Lower bounds from spin-reflection positivity for a C₁₂H₁₂ hydrocarbon with one square in the Pariser–Parr–Pople model

The molecule is C₁₂H₁₂, with the SMILES C=CC1=CC(=C)C1=C(C=C)C=C. Its 12 carbons, numbered in that order, have one π orbital each, and the 12 bonds are 1–2–3–4–5–6, 7–8–9–10, 11–12, 3–7, 5–7 and 8–11. The Hamiltonian is H = −Σ tᵢⱼhᵢⱼ + U Σ nᵢ↑nᵢ↓ + Σ Vᵢⱼ(nᵢ − 1)(nⱼ − 1), where hᵢⱼ = Σσ (c†ᵢσ cⱼσ + h.c.) hops along a bond. The hopping tᵢⱼ is 2.2 eV on 2–3, 3–7, 4–5, 5–7, 8–9 and 8–11, and 2.6 eV on the other bonds, with U = 11.13 eV. The geometry is idealized as flat, with bonds of 1.4 Å, regular rings, radial bonds from the rings and 120° angles in the chains; 1–2–3–7, 3–7–8–9, 7–8–9–10 and 7–8–11–12 are trans. The last sum has each pair of atoms once. At r Å apart, Vᵢⱼ is the Mataga–Nishimoto form U/(1 + Ur/14.4) rounded to 0.01 eV, which at the shortest distances gives 5.35 eV at 1.40 Å, 4.40 eV at 1.98 Å and 3.87 eV at 2.425 Å.

E(M) is the lowest energy of this finite lattice model with 12 π electrons and Sᶻ = M, that is, with total spin at least M. We certify these energies and the spin gap.

Bounds are rounded outwards (lower ones down, upper ones up), unless marked ≈. Differences and percentages come from the printed numbers, and errors marked < are rounded up.

Atoms 1, 3, 5, 8, 10 and 12 form one sublattice, against six in the other, and we start from half the difference, M = 0. Exchange particles and holes for the down spins, with a sign on one sublattice. A state becomes a 924×924 matrix W, indexed by the occupations a of six up electrons and b of six down holes. H acts as L(W) = TW + WT + D∘W, where T is the spinless hopping, ∘ multiplies entries, and D(a, b) = ½Σᵢⱼ Vᵢⱼ(aᵢ − bᵢ)(aⱼ − bⱼ) with Vᵢᵢ = 11.13 eV. Moving one electron from atom 1 to 2 costs D = 11.13 − 5.35 = 5.78 eV. The matrix V has no eigenvalue below 4.46 eV, so the cross term −a·Vb is minus a Gram matrix.

Replacing a Hermitian W by |W| can't raise that term and changes no other, so some lowest state has W₀ ⪰ 0 (Lieb). If W ≻ 0 and L(W) ⪰ eW, then E(0) tr(W₀W) = tr(W₀L(W)) ≥ e tr(W₀W). This matrix form of Barta's bound needs only 924×924 factorizations for 853,776 amplitudes. The Hückel levels are ±5.700, ±4.140, ±3.133, ±2.600, ±1.493 and ±1.076 eV. W = 1 has L(W) = 2T, so the lowest six give e ≈ 2×(−18.142) = −36.284 eV. The best determinant found gives −19.11972 eV and a converged Lanczos vector −22.16316 eV. Errors below are measured from the latter, as shares of the correlation energy between the two, 3.04344 eV.

The matrix exp(−βT) is a projected spin-density-wave state, and multiplying its entries by exp(−gD), a Jastrow factor, keeps it positive (β and g are in 1/eV). With tr W² = 1 and δ = 10⁻⁷ added to the diagonal, the largest e and the Rayleigh quotient bracket E(0) (a dash is below −100):

β | g = 0 | g = 0.02 | g = 0.05 | g = 0.07 | g = 0.1
0.15 | [−26.3, −15.6] | [−27.0, −14.7] | [−28.0, −13.2] | [−28.7, −12.2] | [−29.6, −10.7]
0.3 | [−78, −19.5] | [−30.2, −19.5] | [−24.3, −18.9] | [−25.0, −18.2] | [−26.2, −16.8]
0.4 | [–, −19.8] | [−65, −20.3] | [−23.3, −20.4] | [−23.8, −20.0] | [−25.0, −19.0]
0.7 | [–, −19.1] | [–, −20.4] | [−46, −21.51] | [−28.4, −21.75] | [−25.0, −21.45]
1.5 | [–, −18.1] | [–, −19.6] | [−74, −21.17] | [−53, −21.69] | [−42, −21.77]
3 | [–, −17.9] | [–, −19.5] | [–, −21.0] | [–, −21.60] | [–, −21.72]

The best lower bound here, at β = 0.4 and g = 0.05, errs by 37%, and the best upper bound, at β = 1.5 and g = 0.1, by 13%. The latter state's own lower bound is worse than that of W = 1. Lanczos vectors grown from W = 1 needn't be positive, so δ is tuned for their lower bounds.

steps | least eigenvalue of W | δ | E(0) ≥ | error | E(0) ≤ | error
4 | −0.03 | 0.1 | −28.67 | 214% | −17.354 | 158%
8 | −0.02 | 0.1 | −25.25 | 101% | −21.370 | 26%
12 | −0.01 | 0.1 | −29.20 | 231% | −22.125 | 1.3%
16 | −4×10⁻⁴ | 0.01 | −26.93 | 157% | −22.1617 | 0.048%
24 | −2×10⁻⁵ | 10⁻⁴ | −22.90 | 24% | −22.16316 | <0.0004%
32 | −2×10⁻⁶ | 10⁻⁵ | −22.235 | 2.4% | −22.16316 | <0.0004%

After 84 Lanczos steps, W's eigenvalues begin 0.818, 0.281, 0.233, 0.200 and 0.197, and 14 of the 924 are below 10⁻⁷. With δ = 10⁻⁹ it proves −22.16318 ≤ E(0) ≤ −22.16316 eV, in 12 s. Other sectors go the same way.

M | size of W | free electrons | E(M) ≥ | E(M) ≤ | E(M) − E(M − 1)
0 | 924 | −36.284 | −22.1632 | −22.1631 | –
1 | 792 | −34.132 | −20.6698 | −20.6697 | [1.4933, 1.4935]
2 | 495 | −31.146 | −18.6752 | −18.6751 | [1.9945, 1.9947]
3 | 220 | −25.946 | −15.5150 | −15.5149 | [3.1601, 3.1603]
4 | 66 | −19.680 | −11.7419 | −11.7418 | [3.7730, 3.7732]
5 | 12 | −11.400 | −6.8417 | −6.8416 | [4.9001, 4.9003]
6 | 1 | 0.000 | 0.0000 | 0.0000 | [6.8416, 6.8417]

So the ground state is a singlet, and the lowest state of higher spin is 1.4933 to 1.4935 eV above it, against 2.152 eV for free electrons.